The zero-point energy of springs on a graph of six sites and eight bonds

Each site has a position x and a momentum p = −i∂/∂x. Enclose the lowest eigenvalue E₀ of
  (a) 2H = Σ pᵢ² + 4x₁² + 4x₂² + x₃² + x₄² + x₅² + x₆² + 3(x₁ − x₂)² + 3(x₁ − x₃)² + 3(x₂ − x₄)² + 3(x₃ − x₅)² + 3(x₃ − x₆)² + 3(x₄ − x₅)² + 3(x₄ − x₆)² + 2(x₅ − x₆)²
  (b) 2H = Σ pᵢ² + 2x₁² + 2x₂² + 2x₃² + 2x₄² + 2x₅² + 2x₆² + (x₁ − x₂)² + (x₁ − x₃)² + (x₂ − x₄)² + (x₃ − x₅)² + (x₃ − x₆)² + (x₄ − x₅)² + (x₄ − x₆)² + (x₅ − x₆)²

Bounds are rounded outwards (lower ones down, upper ones up), and the rounded matrix W has its diagonal lowered where the proof needs it. Percentages come from the rounded numbers as printed.

(a) The potential is xᵀKx/2, with K = [[10, −3, −3, 0, 0, 0], [−3, 10, 0, −3, 0, 0], [−3, 0, 10, 0, −3, −3], [0, −3, 0, 10, −3, −3], [0, 0, −3, −3, 9, −2], [0, 0, −3, −3, −2, 9]]. Dropping the springs gives E₀ ≥ 4, and a product of Gaussians gives E₀ ≤ ½Σ√Kᵢᵢ = 3 + 2√10 ≤ 9.3246. The exact answer is ½ tr √K, so let W be a rounded, symmetric √K. With A = ∇ + Wx and R = K − W², 2H = A†·A + ΣWᵢᵢ + xᵀRx. If R is diagonally dominant then R ⪰ 0, and ½ tr W is a lower bound. The energy of the state exp(−xᵀWx/2) exceeds that by ¼ tr(RW⁻¹), which is at most (tr R)/(4w) if W ⪰ w > 0.

Keeping only the diagonal and the bonds, take W = [[2.8, −0.5, −0.5, 0, 0, 0], [−0.5, 2.8, 0, −0.5, 0, 0], [−0.5, 0, 2.8, 0, −0.6, −0.6], [0, −0.5, 0, 2.8, −0.6, −0.6], [0, 0, −0.6, −0.6, 2.7, −0.5], [0, 0, −0.6, −0.6, −0.5, 2.7]].
Then R = [[1.66, −0.2, −0.2, −0.25, −0.3, −0.3], [−0.2, 1.66, −0.25, −0.2, −0.3, −0.3], [−0.2, −0.25, 1.19, −0.72, 0, 0], [−0.25, −0.2, −0.72, 1.19, 0, 0], [−0.3, −0.3, 0, 0, 0.74, −0.02], [−0.3, −0.3, 0, 0, −0.02, 0.74]], whose diagonal dominates by 0.41, 0.41, 0.02, 0.02, 0.12, 0.12. So E₀ ≥ 8.3. Gershgorin's discs give w = 1, and E₀ ≤ 8.3 + 7.18/(4·1) = 10.095, which does not improve on the earlier upper bound.

Take W = [[3, −0.5, −0.5, −0.05, −0.05, −0.05], [−0.5, 3, −0.05, −0.5, −0.05, −0.05], [−0.5, −0.05, 2.9, −0.1, −0.6, −0.6], [−0.05, −0.5, −0.1, 2.9, −0.6, −0.6], [−0.05, −0.05, −0.6, −0.6, 2.75, −0.45], [−0.05, −0.05, −0.6, −0.6, −0.45, 2.75]].
Then R = [[0.4925, −0.055, −0.14, −0.065, −0.09, −0.09], [−0.055, 0.4925, −0.065, −0.14, −0.09, −0.09], [−0.14, −0.065, 0.6075, −0.19, 0.0325, 0.0325], [−0.065, −0.14, −0.19, 0.6075, 0.0325, 0.0325], [−0.09, −0.09, 0.0325, 0.0325, 0.51, −0.25], [−0.09, −0.09, 0.0325, 0.0325, −0.25, 0.51]], whose diagonal dominates by 0.0525, 0.0525, 0.1475, 0.1475, 0.015, 0.015. So E₀ ≥ 8.65. Gershgorin's discs give w = 1, and E₀ ≤ 8.65 + 3.22/(4·1) = 9.455, which does not improve on the earlier upper bound.

Hence 8.65 ≤ E₀ ≤ 9.3246, a gap of 13% of the upper bound on what the springs add (9.3246 − 4 = 5.3246). Numerically (uncertified) E₀ ≈ 8.9334, so the upper bound has 58% of the slack.

(b) Now K = [[4, −1, −1, 0, 0, 0], [−1, 4, 0, −1, 0, 0], [−1, 0, 5, 0, −1, −1], [0, −1, 0, 5, −1, −1], [0, 0, −1, −1, 5, −1], [0, 0, −1, −1, −1, 5]]. Without springs, E₀ ≥ 3√2 ≥ 4.2426, and a product of Gaussians gives E₀ ≤ ½Σ√Kᵢᵢ = 2 + 2√5 ≤ 6.4722.

Take W = [[1.8, −0.3, −0.2, 0, 0, 0], [−0.3, 1.8, 0, −0.2, 0, 0], [−0.2, 0, 1.9, 0, −0.2, −0.2], [0, −0.2, 0, 1.9, −0.2, −0.2], [0, 0, −0.2, −0.2, 2, −0.3], [0, 0, −0.2, −0.2, −0.3, 2]].
Then R = [[0.63, 0.08, −0.26, −0.06, −0.04, −0.04], [0.08, 0.63, −0.06, −0.26, −0.04, −0.04], [−0.26, −0.06, 1.27, −0.08, −0.28, −0.28], [−0.06, −0.26, −0.08, 1.27, −0.28, −0.28], [−0.04, −0.04, −0.28, −0.28, 0.83, 0.12], [−0.04, −0.04, −0.28, −0.28, 0.12, 0.83]], whose diagonal dominates by 0.15, 0.15, 0.31, 0.31, 0.07, 0.07. So E₀ ≥ 5.7. Gershgorin's discs give w = 1.3, and E₀ ≤ 5.7 + 5.46/(4·1.3) = 6.75, which does not improve on the earlier upper bound.

Take W = [[1.9, −0.25, −0.25, 0, 0, 0], [−0.25, 1.9, 0, −0.25, 0, 0], [−0.25, 0, 2.15, −0.05, −0.25, −0.25], [0, −0.25, −0.05, 2.15, −0.25, −0.25], [0, 0, −0.25, −0.25, 2.15, −0.25], [0, 0, −0.25, −0.25, −0.25, 2.15]].
Then R = [[0.265, −0.05, 0.0125, −0.075, −0.0625, −0.0625], [−0.05, 0.265, −0.075, 0.0125, −0.0625, −0.0625], [0.0125, −0.075, 0.1875, 0.09, 0, 0], [−0.075, 0.0125, 0.09, 0.1875, 0, 0], [−0.0625, −0.0625, 0, 0, 0.19, −0.05], [−0.0625, −0.0625, 0, 0, −0.05, 0.19]], whose diagonal dominates by 0.0025, 0.0025, 0.01, 0.01, 0.015, 0.015. So E₀ ≥ 6.2. Gershgorin's discs give w = 1.35, and E₀ ≤ 6.2 + 1.285/(4·1.35) = 6953/1080 ≤ 6.4380.

Hence 6.2 ≤ E₀ ≤ 6.4380, a gap of 11% of the upper bound on what the springs add (6.438 − 4.2426 = 2.1954). Numerically E₀ ≈ 6.3578, so the lower bound has 66% of the slack.